Is there a gap in a four-state chain with the moves 11 ↔ 30 and 23 ↔ 32?

Each site of an infinite chain has the states |0⟩, |1⟩, |2⟩, |3⟩, and H = Σhᵢ, where hᵢ acts on 2 consecutive sites as P₁ + P₂ + P₃, with orthogonal projectors on
P₁: 2|11⟩ − |30⟩
P₂: |23⟩ − 2|32⟩
P₃: |22⟩
Bound Δ, the infimum of the positive spectrum over all finite defects and domain walls between zero-energy states.

All bounds are rounded outwards (lower ones down, upper ones up). The percentage width comes from the printed bounds, as does the percentage after “at least”, which is rounded down.

The moves conserve the counts N(2) and N(1) + 2N(3). Up to period 3, the repeating patterns on which no term acts are 0, 3, 01, 02, 12, 13, 001, 002, 012, 021, 031 and 133.

Upper bounds. H maps a finite defect in such patterns only to other shapes and positions of it, and any positive level among these is at least Δ. A search of hundreds of defects for low levels gave these examples:
- …000 213 000…, …000 2111 000…, …000 2301 000… and …000 3201 000… form a closed class, which stays in place. On it 5H = [[1,−2,0,0], [−2,8,−2,0], [0,−2,2,−2], [0,0,−2,4]]. Here there is 1 zero mode, and the next level is (5 − √17)/5 ≤ 0.1754.
- …333 03 000…, …333 113 000…, …333 011 000…, …333 1111 000… and …333 1301 000… form a closed class, which stays in place. On it 5H = [[2,−2,−2,0,0], [−2,5,0,−2,0], [−2,0,5,−2,0], [0,−2,−2,12,−2], [0,0,0,−2,1]]. Here there is 1 zero mode, and the next level is at most 0.1472, a root of 125x³ − 500x² + 465x − 58.
- …333 01113 000… belongs to a closed class of 21 shapes, which stays in place. Here there is 1 zero mode, and the next level is at most 0.09521.

On 3 sites, h₁+h₂ splits the strings on which it acts into connected classes:
011 030 (and 7 more with this spectrum): [[4,−2], [−2,1]]/5, eigenvalues 0, 1
022 (and 3 more with this spectrum): 1
111 130 301: [[8,−2,−2], [−2,1,0], [−2,0,1]]/5, eigenvalues 0, 1/5, 9/5
211 230 320: [[4,−2,0], [−2,2,−2], [0,−2,4]]/5, eigenvalues 0, 4/5, 6/5
222: 2
223 232 322: [[6,−2,0], [−2,5,−2], [0,−2,9]]/5, eigenvalues 3/5, 7/5, 2
233 323 332: [[1,−2,0], [−2,5,−2], [0,−2,4]]/5, eigenvalues 0, 3/5, 7/5

Lower bounds. Let εₘ be the least nonzero level of m consecutive terms with open ends. Terms more than 1 apart commute, so their products are ≥ 0, and ‖h‖ ≤ 1. Squaring the block and adding its translates, as Knabe did, then gives Δ ≥ (mεₘ − 1)/(m − 1), which no length below makes positive. More flexibly, a semidefinite program makes Σᵢⱼhᵢhⱼ/(m − |i − j|) − γΣhᵢ/m + Y⊗1 − 1⊗Y ≥ 0 on the block, where Y acts on the excited states of m − 1 terms, within each class of strings that they connect. Over all translates Y cancels and only distant products are missing, so H² ≥ γH and Δ ≥ γ.
m | largest matrix | εₘ ≥ | in the class of | unknowns in Y | γ | seconds
2 | 3 | 1/5 | 111 | 3 | fails (≈ −0.60) | 0.03
3 | 6 | 0.1471 | 1111 | 28 | fails (≈ −0.037) | 0.08
4 | 10 | 0.1223 | 11111 | 192 | 0.0596 | 1
5 | 20 | 0.1056 | 111111 | 1171 | 0.0596 | 8

What mattered at m = 5. Each version of that inequality is limited by a worst block state (uncertified), whose products at distance 0, 1, … add up to about the best γ, in units of its energy. With Y = 0 it has 1, 22, 32, 28, 17% of its energy on successive terms, whereas Y forces equal shares.
version | % of its energy in the leading parts of h | products by distance | γ
Y = 0 | P₁: 99, P₂: 1 | 1.000, −1.172, 0.097, 0.001, 0.0001 | none
no products beyond distance 1 | P₁: 100 | 1.000, −1.190 | none
full | P₁: 100 | 1.0000, −1.0686, 0.1283, ≈0, ≈0 | 0.0596

So 0.0596 ≤ Δ ≤ 0.09521, a width of 37% of the upper bound. The level ε₅ exceeds Δ by at least 10%.